Testing whether energies add for a linear-plus-quadratic potential in three dimensions

(a) A particle in three dimensions has H = −∇² + V with V = r²/4 − 2r (ħ²/2m = 1). E₀ is its lowest energy with angular momentum ℓ = 1. Writing ψ = rYf(r), with Y a spherical harmonic, makes f a radial function in 5 dimensions, with ∇²f = f″ + 4f′/r and weight r⁴. Let e₁ and e₂ be the corresponding energies with V replaced by V₁ = r²/8 − 2r and by V₂ = r²/8. Prove or refute the claim E₀ ≥ e₁ + e₂.
(b) As in (a), with V = 9r² − 2r, V₁ = 9r²/2 − 2r and V₂ = 9r²/2.

Bounds are rounded outwards (lower ones down, upper ones up). Percentages and bounds on e₁ + e₂ come from the rounded numbers as printed.

(a) Adding the two Hamiltonians counts the kinetic energy twice, so the claim is not automatic. For real W(r), integrating ‖f′ + Wf‖² by parts gives H = A†A + U, with A = d/dr + W and U = V + div W − W², where div W = W′ + 4W/r (it is enough to treat f that vanish near r = 0). As A†A ≥ 0, H ≥ inf U, and a number lies under U if the difference can be written with no negative term.

For V₁. Take f = φ = r²² e^(−3r), so that f′/φ = 22/r − 3. Averaging over the normalized φ², ⟨rⁿ⁺¹⟩/⟨rⁿ⟩ = (n + 49)/6, so ⟨1/r²⟩ = 3/188, ⟨1/r⟩ = 1/8, ⟨r⟩ = 49/6 and ⟨r²⟩ = 1225/18. Then
  kinetic = ⟨9 − 132/r + 484/r²⟩ = 9 − 33/2 + 363/47 = 21/94
  potential = ⟨r²/8 − 2r⟩ = 1225/144 − 49/3 = −1127/144
and e₁ ≤ 21/94 − 1127/144 = −51457/6768 < −7.60.

For V₂. Take f = φ = e^(−r²/6), so that f′/φ = −r/3. Averaging over the normalized φ², ⟨rⁿ⁺²⟩/⟨rⁿ⟩ = 3(n + 5)/2, so ⟨r²⟩ = 15/2. Then
  kinetic = ⟨r²/9⟩ = 5/6
  potential = ⟨r²/8⟩ = 15/16
and e₂ ≤ 5/6 + 15/16 = 85/48 < 1.78.

For V. With W = ar, U = (1/4 − a²)r² − 2r + 5a, and inf U is largest near a = 0.134. For W = r/5,
  div W = 1 and W² = r²/25
  U = 21r²/100 − 2r + 1
  U + 79/21 = 21r²/100 − 2r + 100/21 = (21/100)(r − 100/21)² ≥ 0
so E₀ ≥ −79/21 > −3.77.

So e₁ + e₂ ≤ −5.82 < −3.77 ≤ E₀, and the claim is true here. Numerically (uncertified) e₁ ≈ −7.613, e₂ ≈ 1.768 and E₀ ≈ −3.350, so the sum is off by 384% of the height above the bottom of the well (0.650).

(b) For V₁. With W = ar, U = (9/2 − a²)r² − 2r + 5a, and inf U is largest near a = 1.90. For W = 15r/8,
  div W = 75/8 and W² = 225r²/64
  U = 63r²/64 − 2r + 75/8
  U − 25/3 = 63r²/64 − 2r + 25/24 = (63/64)(r − 64/63)² + 13/504 ≥ 0
so e₁ ≥ 25/3 > 8.33.

For V₂. With W = ar, U = (9/2 − a²)r² + 5a, and inf U is largest near a = 2.12. For W = 53r/25,
  div W = 53/5 and W² = 2809r²/625
  U = 7r²/1250 + 53/5
  U − 53/5 = 7r²/1250 ≥ 0
so e₂ ≥ 53/5 = 10.6.

For V. The state f = e^(−a²r²/2) has ⟨rⁿ⁺²⟩/⟨rⁿ⟩ = (n + 5)/(2a²) and ⟨r⟩ = 8/(3√π·a), and kinetic energy 5a²/2. So ⟨H⟩ = 5a²/2 + 45/(2a²) − 16/(3√π·a), which has a minimum near a = 1.68, and a = 5/3 gives E₀ ≤ 125/18 + 81/10 − 16/(5√π) < 13.24.

So E₀ ≤ 13.24 < 18.93 ≤ e₁ + e₂, and the claim is false. Numerically (uncertified) e₁ ≈ 8.487, e₂ ≈ 10.607 and E₀ ≈ 13.236, so the sum is off by 44% of the height above the bottom of the well (13.3).